Bounds on Li₂He⁶⁺ (equilateral triangle, R = 1 bohr) carried over from other molecules

Two electrons move in the continuum around fixed nuclei: Li(1), Li(2) and He form an equilateral triangle of side R, where R = 1. In atomic units Ĥ = h₁ + h₂ + 1/r₁₂, with h = −∇²/2 − 3/r_Li(1) − 3/r_Li(2) − 2/r_He. Energies omit the nuclear repulsion, 2·6/1 + 9/1 = 21. The point group is C2v, with Li(1) at (0, 0.50, −0.22), Li(2) at (0, −0.50, −0.22) and He at (0, 0, 0.65). How well do certified results for other charges and sizes bound the energy E of its lowest singlet and triplet, with no new integral?

Bounds are rounded outwards (lower ones down, upper ones up), with L/κ and its weighted sum rounded down. Percentages come from the printed numbers.

Let another molecule have the certified lower bound L, and fit on some of these centres when enlarged κ times. Scaling gives κT − ΣZ/r + 1/r₁₂ ≥ L/κ with its charges Z, where T is the kinetic energy. Averaging over equivalent placings shares those charges out. From a library of solved molecules of comparable charge and size, a linear program picks some, with weights w that use no more repulsion than Ĥ has (Σw ≤ 1), and leave a share t = 1 − Σwκ ≥ 0 of T. If charges totalling z are still missing, they and tT are bounded like a hydrogenic atom, which costs z²/t for singlets and 5z²/(8t) for triplets. Then E is at least Σ wL/κ less that cost. Each row names a molecule, its charges and the centres that it is put on, and κ is the first two centres' distance here over that in the molecule (rounded up if irrational).

singlets of diatomics | L | κ | Z at Li(1) | Z at He | L/κ | w
Be₂⁶⁺ (4, 4) on Li(1), Li(2) | −23.854 | 1/1 = 1 | 4 | 0 | −23.854 | 0.5
Be₂⁶⁺ (4, 4) on Li(1), He | −23.854 | 1/1 = 1 | 2 | 4 | −23.854 | 0.5
weighted sum |  | 1 | 3 | 2 | −23.8540 | 1

No charge is missing, so E ≥ −23.8540.

singlets of up to three centres | L | κ | Z at Li(1) | Z at He | L/κ | w
He₂H³⁺ (2, 2, 1) on Li(1), Li(2), He | −8.638 | 1/1.25 = 0.8 | 2 | 1 | −10.798 | 5/13
He₃⁴⁺ (2, 2, 2) on Li(1), Li(2), He | −8.049 | 1/2 = 0.5 | 2 | 2 | −16.098 | 1/13
Li₂H⁵⁺ (3, 3, 1) on Li(1), Li(2), He | −17.075 | 1/1 = 1 | 3 | 1 | −17.075 | 1/13
Be₂Li⁹⁺ (4, 4, 3) on Li(1), Li(2), He | −34.917 | 1/0.8 = 1.25 | 4 | 3 | −27.934 | 6/13
weighted sum |  | 1 | 3 | 2 | −19.5975 | 1

No charge is missing, so E ≥ −19.5975. From above, the library's best singlet trial function for this shape, that of Be₂Li⁹⁺ (4, 4, 3) on Li(1), Li(2), He, with κ = 1.25, has T ≤ 13.350, 1/r₁₂ ≤ 1.812 and Σ1/r ≥ 5.009 at Li(1)/Li(2) and 3.333 at He, so E ≤ 13.350/1.25² + (1.812 − 6·5.009 − 2·3.333)/1.25 ≤ −19.382.

triplets of diatomics | L | κ | Z at Li(1) | Z at He | L/κ | w
Be₂⁶⁺ (4, 4) on Li(1), Li(2) | −22.842 | 1/1 = 1 | 4 | 0 | −22.842 | 0.5
Be₂⁶⁺ (4, 4) on Li(1), He | −22.842 | 1/1 = 1 | 2 | 4 | −22.842 | 0.5
weighted sum |  | 1 | 3 | 2 | −22.8420 | 1

No charge is missing, so E ≥ −22.8420.

triplets of up to three centres | L | κ | Z at Li(1) | Z at He | L/κ | w
He₂H³⁺ (2, 2, 1) on Li(1), Li(2), He | −7.648 | 1/1.25 = 0.8 | 2 | 1 | −9.560 | 5/13
He₃⁴⁺ (2, 2, 2) on Li(1), Li(2), He | −7.643 | 1/2 = 0.5 | 2 | 2 | −15.286 | 1/13
Li₂H⁵⁺ (3, 3, 1) on Li(1), Li(2), He | −15.578 | 1/1 = 1 | 3 | 1 | −15.578 | 1/13
Be₂Li⁹⁺ (4, 4, 3) on Li(1), Li(2), He | −32.043 | 1/0.8 = 1.25 | 4 | 3 | −25.635 | 6/13
weighted sum |  | 1 | 3 | 2 | −17.8827 | 1

No charge is missing, so E ≥ −17.8827. From above, the library's best triplet trial function for this shape, that of Be₂Li⁹⁺ (4, 4, 3) on Li(1), Li(2), He, with κ = 1.25, has T ≤ 18.322, 1/r₁₂ ≤ 1.254 and Σ1/r ≥ 5.371 at Li(1)/Li(2) and 2.881 at He, so E ≤ 18.322/1.25² + (1.254 − 6·5.371 − 2·2.881)/1.25 ≤ −17.661.

Solving this system directly shows the losses. In brackets is each bound's distance from the direct upper bound, relative to the ionization energy (the ion's ground energy, from a separate trial function, less this level's upper bound: −10.460 + 19.435 = 8.975 for ¹A₁, −10.460 + 17.715 = 7.255 for ³B₂):

spin | direct enclosure | direct, without electron repulsion | carried lower bounds | carried upper bound
singlet | [−19.4359435, −19.4359163] | −20.926 (17%) | −23.8540 (49%), −19.5975 (1.8%) | −19.382 (0.60%)
triplet | [−17.7151031, −17.7150797] | −18.709 (14%) | −22.8420 (71%), −17.8827 (2.3%) | −17.661 (0.75%)

The carried bounds alone put the triplet at least 1.4993 above the singlet.